Ising model on the stacked honeycomb lattice, with J₁, J₂, J₃, W and h

The infinite stacked honeycomb lattice consists of the integer points (x, y, z) with x − y not divisible by 3, with metric R² = x² + xy + y² + 2z². Each site has a spin σ = ±1, and H = Σ J σᵢσⱼ + Σ W σᵢσⱼσₖ − Σ h σᵢ, counting each pair once, with couplings labelled by symmetry class. W acts on every image of the right triangle (1,0,0), (0,1,0), (1,0,1) (6 per site).

class | R² | example | pairs per site
1 | 1 | (1,0,0) to (0,1,0) | 3/2
2 | 2 | (1,0,0) to (1,0,1) | 1
3 | 3 | (0,1,0) to (1,0,1), Δz = ±1 | 3

Bound the ground-state energy per site, E₀, for (J₁, J₂, J₃, W, h) = (4, 2, 1, 1, 13), (3, −1, −1, 1, 4) and (−5, 2, 2, −1, 3).

With spatial averages M = ⟨σ⟩, C = ⟨σᵢσⱼ⟩ and T = ⟨σᵢσⱼσₖ⟩, the energy per site is E = (3/2)J₁C₁ + J₂C₂ + 3J₃C₃ + 6WT − hM. An inequality that holds in every state of a small cluster can be averaged over all the cluster's symmetry images. That makes it a linear constraint on these moments in any configuration, periodic or not. Below, a, b, c, … are the values on a cluster's sites, in order, and brackets give the classes of their pairs. Each step adds a constraint that the last optimum violates, and minimizes E again. The steps were picked from a wider search, with the final certificate known.

For (4, 2, 1, 1, 13), E = −13M + 6C₁ + 2C₂ + 3C₃ + 6T. Term by term, E ≥ −30 at the moments (M, C₁, C₂, C₃, T) = (1, −1, −1, −1, −1).
On the pair a (1,0,0), b (0,1,0) [in class 1], L₁ = ⟨(1−a)(1−b)⟩ = 1 − 2M + C₁ ≥ 0. It was −2 at the last optimum; now linear programming gives E ≥ −18 at (1, 1, −1, −1, −1).
On (0,1,0), (1,0,1) [in class 3], L₂ = ⟨(1−a)(1−b)⟩ = 1 − 2M + C₃ ≥ 0. It was −2; now E ≥ −17 at (0, −1, −1, −1, −1).
On the right triangle a (1,0,0), b (0,1,0), c (1,0,1) [ab in class 1; ac in 2; bc in 3], ⟨(a+b+c)²⟩ = 3 + 2C₁ + 2C₂ + 2C₃ ≥ 1, as the sum is odd, so L₃ = 1 + C₁ + C₂ + C₃ ≥ 0. It was −2; now E ≥ −29/2 at (1/2, 0, −1, 0, −1).
On (1,0,0), (1,0,1) [in class 2], L₄ = ⟨(1−a)(1−b)⟩ = 1 − 2M + C₂ ≥ 0. It was −1; now E ≥ −14 at (1/3, −1/3, −1/3, −1/3, −1).
On the rectangle a (1,0,0), b (0,1,0), c (1,0,1), d (0,1,1), add these lines, whose means follow the arrows:
  a + b + c + d → 4M
  2(ab + cd) → 4C₁
  2(ac + bd) → 4C₂
  2(ad + bc) → 4C₃
  3(abc + abd + acd + bcd) → 12T
Over 2⁴ states the least sum is −4, so L₅ = 1 + M + C₁ + C₂ + C₃ + 3T ≥ 0. It was −8/3; now E ≥ −74/7 at (5/7, 3/7, 3/7, 3/7, −1).
On (1,0,0), (0,1,0), (1,0,1) [ab in 1; ac in 2; bc in 3; abc in T], L₆ = ⟨(1+a)(1−b)(1−c)⟩ = 1 − M − C₁ − C₂ + C₃ + T ≥ 0. It was −8/7; now E ≥ −19/2 at (1/2, 0, 0, 0, −1/2).
The certificate is E + 19/2 = (21/4)L₁ + (3/8)L₂ + (5/4)L₄ + (27/16)L₅ + (15/16)L₆, in which no term is negative. From above, a search of periodic cells suggests σ = −1 only where 2x − 2y + 3z ≡ 2 mod 6 (4-site cell). Per cell 3 of 6, 2 of 4 and 6 of 12 pairs are antiparallel, which matches the optimum, so E₀ = −19/2.
Relative to the ordering energy (a uniformly random configuration’s energy minus this one’s), 19/2, the gap went 216%, 89%, 79%, 53%, 47%, 11%, 0, and dropping one constraint reopens it to 111% (L₁), 2.3% (L₂), 26% (L₄), 47% (L₅) or 11% (L₆). For general couplings the multipliers are (3J₁ − 2J₂ − 6J₃ + 6W + h)/4 on L₁, (3J₁ + 2J₂ + 30J₃ − 30W − h)/8 on L₂, (2J₂ + 6W + h − 3J₁ − 6J₃)/4 on L₄, (3J₁ + 2J₂ + 6J₃ + 18W − h)/16 on L₅ and (42W + 3h − 9J₁ − 6J₂ − 18J₃)/16 on L₆. Varying h alone, the proof holds for 8 ≤ h ≤ 16. Below 8 the structure is beaten by σ = −1 only where x − y ≡ 2 mod 3 (2-site cell), with moments (0, −1, 1, −1, 0).

For (3, −1, −1, 1, 4), E = −4M + (9/2)C₁ − C₂ − 3C₃ + 6T. With L₁ to L₆, E ≥ −77/6 at (1/3, −1/3, 1, 1, −1).
On the sites of L₃, (a+b−c)² ≥ 1 gives L₇ = 1 + C₁ − C₂ − C₃ ≥ 0. It was −4/3; now E ≥ −107/10 at (3/5, 1/5, 1/5, 1, −1).
On the sites of L₆, L₈ = ⟨(1−a)(1−b)(1+c)⟩ = 1 − M + C₁ − C₂ − C₃ + T ≥ 0. It was −8/5; now E ≥ −13/2 at (0, −1, −1, 1, 0).
The certificate is E + 13/2 = (1/2)L₄ + (3/4)L₅ + (15/4)L₈ + (3/2)(1 + C₂). Take σ = −1 only where 2x − 2y + 3z ≡ 1, 2 mod 6 (4-site cell). Per cell 6 of 6, 4 of 4 and 0 of 12 pairs are antiparallel, which matches the optimum, so E₀ = −13/2.
Relative to the ordering energy, 13/2, the gap went 97%, 65%, 0, and dropping one constraint reopens it to 15% (L₄), 35% (L₅) or 65% (L₈). The simpler choice of σ = −1 only where x − y ≡ 2 mod 3 (2-site cell) has moments (0, −1, 1, −1, 0), so the certificate's nonzero terms are L₄ = 2 and 1 + C₂ = 2, and it lies (1/2)·2 + (3/2)·2 = 4 above the lower bound.

For (−5, 2, 2, −1, 3), E = −3M − (15/2)C₁ + 2C₂ + 6C₃ − 6T. With L₁ to L₈, E ≥ −43/2 at (0, 1, −1, −1, 1).
On the sites of L₆, L₉ = ⟨(1−a)(1+b)(1+c)⟩ = 1 + M − C₁ − C₂ + C₃ − T ≥ 0. It was −1; now E ≥ −31/2 at (0, 1, −1, −1, 0).
The certificate is E + 31/2 = (9/2)L₄ + 6L₉ + (3/2)(1 − C₁) + (7/2)(1 + C₂). Take σ = −1 only where z ≡ 0 mod 2 (4-site cell). Per cell 0 of 6, 4 of 4 and 12 of 12 pairs are antiparallel, which matches the optimum, so E₀ = −31/2.
Relative to the ordering energy, 31/2, the gap went 39%, 0, and dropping one constraint reopens it to 19% (L₄) or 39% (L₉). For general couplings the multipliers are 3J₃ + 6W on L₂, (h − 6J₃ − 18W)/2 on L₄, −6W on L₉, (12W − 3J₁)/2 on (1 − C₁) and (2J₂ + 6J₃ + 6W − h)/2 on (1 + C₂). Varying h alone, the proof holds for −6 ≤ h ≤ 10. Above 10 the structure is beaten by σ = +1 everywhere, with moments (1, 1, 1, 1, 1).

The searches whose results were kept took 0.9 s.